The hyperfine ground state of an organic radical with 25 nuclei

A spin 1/2, S₁, has H = Σ A S₁·I (model values, MHz) with 4 × ¹H (I = 1/2, A = 60), 6 × ¹³C (I = 1/2, A = 30), 6 × ¹H (I = 1/2, A = 10), 6 × ¹H (I = 1/2, A = −1), 1 × ¹³C (I = 1/2, A = −8) and 2 × ²H (I = 1, A = −12). Bound the lowest energy E₀.

Bounds are rounded outwards (lower ones down, upper ones up), term by term in the sums for δ. Errors come from the printed bounds.

E₀ is at least the sum of the minima of H's parts, and for spins a ≤ b a dot product lies between −a(b+1) and ab. Nucleus by nucleus, E₀ ≥ −4×60×(1/2)×(1/2 + 1) − 6×30×(1/2)×(1/2 + 1) − 6×10×(1/2)×(1/2 + 1) − 6×1×(1/2)×(1/2) − 8×(1/2)×(1/2) − 2×12×(1/2)×1 = −375.5.

Call the groups' total spins S₂ to S₇. A star of bonds has no sign problem, so by Perron–Frobenius the ground state has each at its largest size, K = 4×1/2 = 2 for S₂, 6×1/2 = 3 for S₃, 6×1/2 = 3 for S₄, 6×1/2 = 3 for S₅, 1/2 for S₆ and 2×1 = 2 for S₇. Lieb–Mattis gives its total spin, S = |2 + 3 + 3 − 3 − 1/2 − 2 − 1/2| = 2. The collinear state gives E₀ ≤ −(1/2)×(60×2 + 30×3 + 10×3 + 1×3 + 8×1/2 + 12×2) = −135.5, and group by group E₀ ≥ −60×(1/2)×(2 + 1) − 30×(1/2)×(3 + 1) − 10×(1/2)×(3 + 1) − 1×(1/2)×3 − 8×(1/2)×(1/2) − 12×(1/2)×2 = −185.5.

Slice the couplings into nested layers, each with one coupling to a sum of spins S(…):
  30 S₁·S₂ ≥ −30×(1/2)×(2 + 1) = −45
  20 S₁·S(2,3) ≥ −20×(1/2)×(5 + 1) = −60
  10 S₁·S(2,3,4) ≥ −10×(1/2)×(8 + 1) = −45
  −S₁·S₅ ≥ −1×(1/2)×3 = −1.5
  −8 S₁·S₆ ≥ −8×(1/2)×(1/2) = −2
  −12 S₁·S₇ ≥ −12×(1/2)×2 = −12
So E₀ ≥ −165.5.

The negative couplings give at least −15.5, and the positive ones can be treated better. For spin 1/2 and A > 0 the ground state has every group up and the central spin down, mixed with single flip-flops. Its energy is −ΣAK/2 − δ, where the secular equation reads δ = Σ A²K/(2ΣAK + 2δ − A). Here 2ΣAK = 480 and A²K = 60²×2 = 7200, 30²×3 = 2700, 10²×3 = 300. The right side falls with δ, so upper and lower bounds alternate, starting from half the largest A:
  δ ≤ 30 gives δ ≥ 7200/480 + 2700/510 + 300/530 ≥ 15 + 5.29 + 0.56 = 20.85
  δ ≥ 20.85 gives δ ≤ 7200/461.7 + 2700/491.7 + 300/511.7 ≤ 15.6 + 5.5 + 0.59 = 21.69
  δ ≤ 21.69 gives δ ≥ 7200/463.38 + 2700/493.38 + 300/513.38 ≥ 15.538 + 5.472 + 0.584 = 21.594
  δ ≥ 21.594 gives δ ≤ 7200/463.188 + 2700/493.188 + 300/513.188 ≤ 15.545 + 5.475 + 0.585 = 21.605
So E₀ ≥ −15.5 − (480/4 + 21.605) = −157.105.

From above, couple spins of sizes a and b to c (a ⊗ b → c), step by step. In a coupled state Sᵢ acts as gᵢS(X) (projection theorem), with g = 1 at first. Joining X to Y adds the energy G times the product S(X)·S(Y), where G = Σ A gᵢgⱼ over the bonds between them:
  Align S(2,3) to 5: g = 2/5 for spin 2 and 3/5 for spin 3.
  Align S(5,6,7) to 11/2: g = 1/11 for spin 1/2, 4/11 for spin 2 and 6/11 for spin 3.
  S₁ with S(2,3), 1/2 ⊗ 5 → 9/2: product (24.75 − 0.75 − 30)/2 = −3, G = 60×(2/5) + 30×(3/5) = 42, energy −126; g scales by (0.75 − 3)/24.75 = −1/11 and 12/11.
  S(1,2,3) with S₄, 9/2 ⊗ 3 → 15/2: product (63.75 − 24.75 − 12)/2 = 13.5, G = 10×(−1/11) = −10/11, energy −135/11; g scales by (24.75 + 13.5)/63.75 = 3/5 and 2/5.
  S(1,2,3,4) with S(5,6,7), 15/2 ⊗ 11/2 → 2: product (6 − 63.75 − 35.75)/2 = −46.75, G = −1×(−3/55)×(6/11) − 8×(−3/55)×(1/11) − 12×(−3/55)×(4/11) = 186/605, energy −1581/110.
So E₀ ≤ −126 − 135/11 − 1581/110 < −152.64, with S = 2.

Diagonalizing 2928 states certifies −156.47 ≤ E₀ ≤ −156.46 MHz. Measured from the upper end, and relative to the 20.96 that it gains below the collinear state, the errors are 1045% for nuclei, 139% for groups, 43% for layers, 3.1% for δ and 18% for the coupled state. At total Sᶻ = 2, ⟨Sᶻ⟩ ≈ −0.313 for S₁, 1.424 for S₂, 2.216 for S₃, 2.325 for S₄, −2.000 for S₅, −0.331 for S₆ and −1.321 for S₇.